Slowest relaxation of a stirred mixture of 3 species

N particles react by
2A ⇌ 2C, k = 9 forward, 1 back
A + B ⇌ 2B, k = 2 forward, 1 back
A + B ⇌ 2C, k = 9 forward, 2 back
A + C ⇌ B + C, k = 2 forward, 1 back
at rates k·nn′/N, or k·n(n − 1)/N for like reactants. Bound the master equation's least nonzero decay rate Δ, over all compositions, as N → ∞.

All bounds are rounded outwards (lower ones down, upper ones up). The percentage width comes from the printed bounds.

Write dp/dt = −Hp/N. Detailed balance holds at A:B:C = 1:2:3, so H is similar to a sum of positive terms hᵢⱼ, one for each pair of particles. Two particles: H = [[18,0,0,−2], [0,11,−2,−4], [0,−2,2,0], [−18,−9,0,6]] on AA,AB,BB,CC; H = [[2,−1], [−2,1]] on AC,BC. So a pair term has norm at most 21.131.

Upper bounds. The fractions obey a′ = −18a² − 11ab − 2ac + b² + bc + 4c², b′ = −7ab + 2ac − b² − bc + 2c², c′ = 18a² + 18ab − 6c². Near an equilibrium, linear observables are eigenfunctions up to an error of order 1/√N, so each nonzero eigenvalue x of the linearized dynamics is at least Δ. Its matrix is minus the Jacobian. For example, by composition A:B:C,
1:2:3 has [[32,2,−12], [4,7,−6], [−36,−9,18]]/3, x(x − 3)(x − 16) = 0, so Δ ≤ 3.

Lower bounds. H² sums products of pair terms that coincide (≥ 0), share one particle (T) or are disjoint (R ≥ 0). If T + tR ≥ κH for n particles and some fixed t, averaging over the n-subsets of N particles gives T + tR(n − 3)/(N − 3) ≥ κH(N − 2)/(n − 2). For large N the left side is at most H², so Δ ≥ κ/(n − 2). For n = 3, κ is the least generalized eigenvalue away from the zero mode. On the classes of connected states on which H acts:
AAA,AAB,ABB,ACC,BBB,BCC: H = [[54,0,0,−2,0,0], [0,40,−2,−4,0,−2], [0,−4,24,0,−6,−4], [−54,−18,0,10,0,−2], [0,0,−4,0,6,0], [0,−18,−18,−4,0,8]], T = [[1944,0,0,−80,0,4], [0,1034,−102,−124,12,−32], [0,−204,350,24,−102,−52], [−2160,−558,54,168,0,6], [0,16,−68,0,36,8], [216,−288,−234,12,54,66]], 34κ⁵ − 2777κ⁴ + 75634κ³ − 782787κ² + 2652120κ − 2569968 = 0, κ = 1.659
AAC,ABC,BBC,CCC: H = [[22,−1,0,−6], [−4,14,−4,−12], [0,−4,4,0], [−18,−9,0,18]], T = [[224,3,4,−84], [12,154,−40,−156], [16,−40,18,24], [−252,−117,18,216]], 4κ³ − 98κ² + 689κ − 1149 = 0, κ = 2.416
So Δ ≥ 1.65.
For n = 4, t = 1, κ is the least generalized eigenvalue away from the zero mode. On the classes of connected states on which H acts:
the 9 states connected to AAAA: κ = 4.627
AAAC,AABC,ABBC,ACCC,BBBC,BCCC: H = [[60,−1,0,−6,0,0], [−6,45,−4,−12,0,−6], [0,−8,28,0,−9,−12], [−54,−18,0,24,0,−3], [0,0,−6,0,9,0], [0,−18,−18,−6,0,21]], T + R = [[2832,−30,4,−348,0,24], [−180,1690,−188,−552,36,−168], [48,−376,744,144,−246,−336], [−3132,−828,108,792,0,−18], [0,48,−164,0,102,48], [432,−504,−504,−36,108,450]], κ = 4.746
So Δ ≥ 2.31.

Lower bounds on Δ as n grows. Knabe's version uses only the n-particle gap ε and the pair term's norm, and the other columns are κ/(n − 2):
n | largest matrix | gap ε of H ≥ | Knabe (ε − 21.131)/(n − 2) | t = 0 | t = 1 | t = 100 | seconds
3 | 6 | 5.045 | none | 1.65 | 1.65 | 1.65 | 0.03
4 | 9 | 8.034 | none | 2.20 | 2.31 | 2.944 | 0.02
5 | 12 | 11.01 | none | 2.31 | 2.46 | 2.973 | 0.03
7 | 20 | 16.98 | none | 2.37 | 2.61 | 2.987 | 0.03
10 | 36 | 25.97 | 0.604 | 2.41 | 2.72 | 2.9927 | 0.04
15 | 72 | 40.96 | 1.52 | 2.43 | 2.81 | 2.9957 | 0.06
25 | 182 | 70.95 | 2.16 | 2.45 | 2.88 | 2.9977 | 0.3

So 2.9977 ≤ Δ ≤ 3, a width of 0.077% of the upper bound. A worst state (uncertified) at n = 25, t = 100 has mean composition 17:35:48%, against 17:33:50% for the best equilibrium above.